Ground-state bootstrap of coupled anharmonic modes

On the whole of ℝ², with ħ = 1, H = 0.5p_x² + 0.125p_y² + V and
  V = 0.25x⁴ + 0.25y⁴ + 0.1x²y².
Bound the ground energy E₀ on both sides.

Bounds, including derived ones, are rounded outwards (lower ones down, upper ones up). Widths and growth factors come from the printed numbers, and keep two significant digits.

The ground state is invariant under y → −y and x → −x. The partial derivatives of V are
  V_x = x³ + 0.2xy²
  V_y = 0.2x²y + y³
Stationarity, ⟨[H, O]⟩ = 0, gives
  O = xp_x: ⟨p_x²⟩ = ⟨x⁴⟩ + 0.2⟨x²y²⟩
  O = yp_y: ⟨p_y²⟩ = 0.8⟨x²y²⟩ + 4⟨y⁴⟩
So E₀ = ⟨ε⟩, with ε = 0.75x⁴ + 0.3x²y² + 0.75y⁴.

Every state has ⟨O†O⟩ ≥ 0, and the ground state also has ⟨O†[H, O]⟩ ≥ 0, as O cannot lower its energy. For O = ∂_x + W, with a polynomial W, these are ⟨P⟩ ≥ 0 and ⟨N⟩ ≥ 0, where
  P = xV_x + W² − W_x, N = ½V_xx − 2WV_x + 0.5W_x² + 0.125W_y², and likewise in the other variables, with their own ⟨p²⟩ from above as the first term of P.

From below:
  O = ∂_x + 0.8x: P₁ = x⁴ + 0.2x²y² + 0.64x² − 0.8
  O = ∂_y + 1.4y: P₂ = 0.8x²y² + 4y⁴ + 1.96y² − 1.4
  ε − 0.5P₁ − 0.125P₂ = 0.25x⁴ + 0.1x²y² + 0.25y⁴ − 0.32x² − 0.245y² + 0.575
This equals 0.43 + vᵀGv, where the positive pivots of G's Gaussian elimination show that it is a sum of squares:
  v = (y², x², 1), G = [0.25, 0.05, −0.1225; 0.05, 0.25, −0.16; −0.1225, −0.16, 0.145], pivots ≈ 0.25, 0.24, 0.0085
Hence E₀ ≥ 0.43.

From above:
  O = ∂_x + 1.6x: N₃ = −3.2x⁴ − 0.64x²y² + 1.5x² + 0.1y² + 1.28
  O = ∂_y + 2.5y: N₄ = −x²y² − 5y⁴ + 0.1x² + 1.5y² + 0.78125
  −ε − 0.3N₃ − 0.2N₄ = 0.21x⁴ + 0.092x²y² + 0.25y⁴ − 0.47x² − 0.33y² − 0.54025
This equals −0.87 + vᵀGv:
  v = (y², x², 1), G = [0.25, 0.046, −0.165; 0.046, 0.21, −0.235; −0.165, −0.235, 0.32975], pivots ≈ 0.25, 0.20, 0.013
Hence E₀ ≤ 0.87.

Give weight 1 to x and y and weight 2 to each momentum. Both conditions, for all O up to a total weight, and stationarity, for products of two such O, form a semidefinite program in the moments. Its least and greatest ⟨H⟩ bound E₀, and its duals are checked exactly. The width between the bounds is relative to the zero-point energy, E₀ − min V ≈ 0.600.

constraints | free moments | lower | upper | width | seconds
⟨V⟩ with position moments only | 5 | 0 | none | — | 0.02
weight 2, without ⟨O†[H, O]⟩ ≥ 0 | 5 | 0.439 | none | — | 0.02
weight 2 (8 operators) | 5 | 0.439 | 0.852 | 0.69 | 0.04
weight 3 (16 operators) | 10 | 0.5988 | 0.620 | 0.035 | 0.05
weight 4 (30 operators) | 16 | 0.6003991 | 0.60073 | 5.5×10⁻⁴ | 0.09
weight 5 (50 operators) | 25 | 0.600406481 | 0.60040691 | 7.2×10⁻⁷ | 0.2
weight 6 (80 operators) | 35 | 0.600406496 | 0.600406500 | 6.7×10⁻⁹ | 0.7

Trial states give E₀ ≤ 0.60053 (Hartree product) and E₀ ≤ 0.600406497 (44 oscillator states a variable). The bootstrap's upper bound passes the first at weight 5.

With constraints left out at weight 4, each bound's distance from the opposite end of the best interval, [0.600406496, 0.600406497], grows by the factor in brackets:

restriction | lower | upper
momenta appear in no product | 0.5964 (×540) | 0.852 (×780)
no product of two momenta | 0.600345 (×8.3) | 0.60073 (×1.0)
⟨O†O⟩ only without momenta | 0.385 (×29000) | 0.644 (×130)
⟨O†[H, O]⟩ ≥ 0 only to weight 3, stationarity kept | 0.5988 (×220) | 0.620 (×61)
no O of weight 4 acts on x | 0.5992 (×160) | 0.615 (×45)

The same constraints bound other means. The further columns are uncertified.

mean of | certified at weight 4 | a loose optimum at weight 2, without ⟨O†[H, O]⟩ ≥ 0 | Hartree product state
x² | [0.4476, 0.4490] | 0.6068 | 0.45
y² | [0.27516, 0.27584] | 0.36 | 0.28
x²y² | [0.12079, 0.12168] | 0.22 | 0.12
x⁴ | [0.54508, 0.54555] | 0.3683 | 0.54
p_x² | [0.56938, 0.56974] | 0.41 | 0.57

The loose optimum has ⟨x⁴⟩/⟨x²⟩² = 1.00, as if |x| took a single value, while the true ratio is in [2.703, 2.724]. O = y − 0.08y³ has zero mean, ⟨O[H, O]⟩ ≤ 0.11 and ⟨O²⟩ ≥ 0.2435, so E₁ − E₀ ≤ 0.452 (diagonalization gives 0.450). The variance of x is at least 0.447, so the dipole sum rule makes its polarizability at least 4 × 0.447² ≥ 0.799.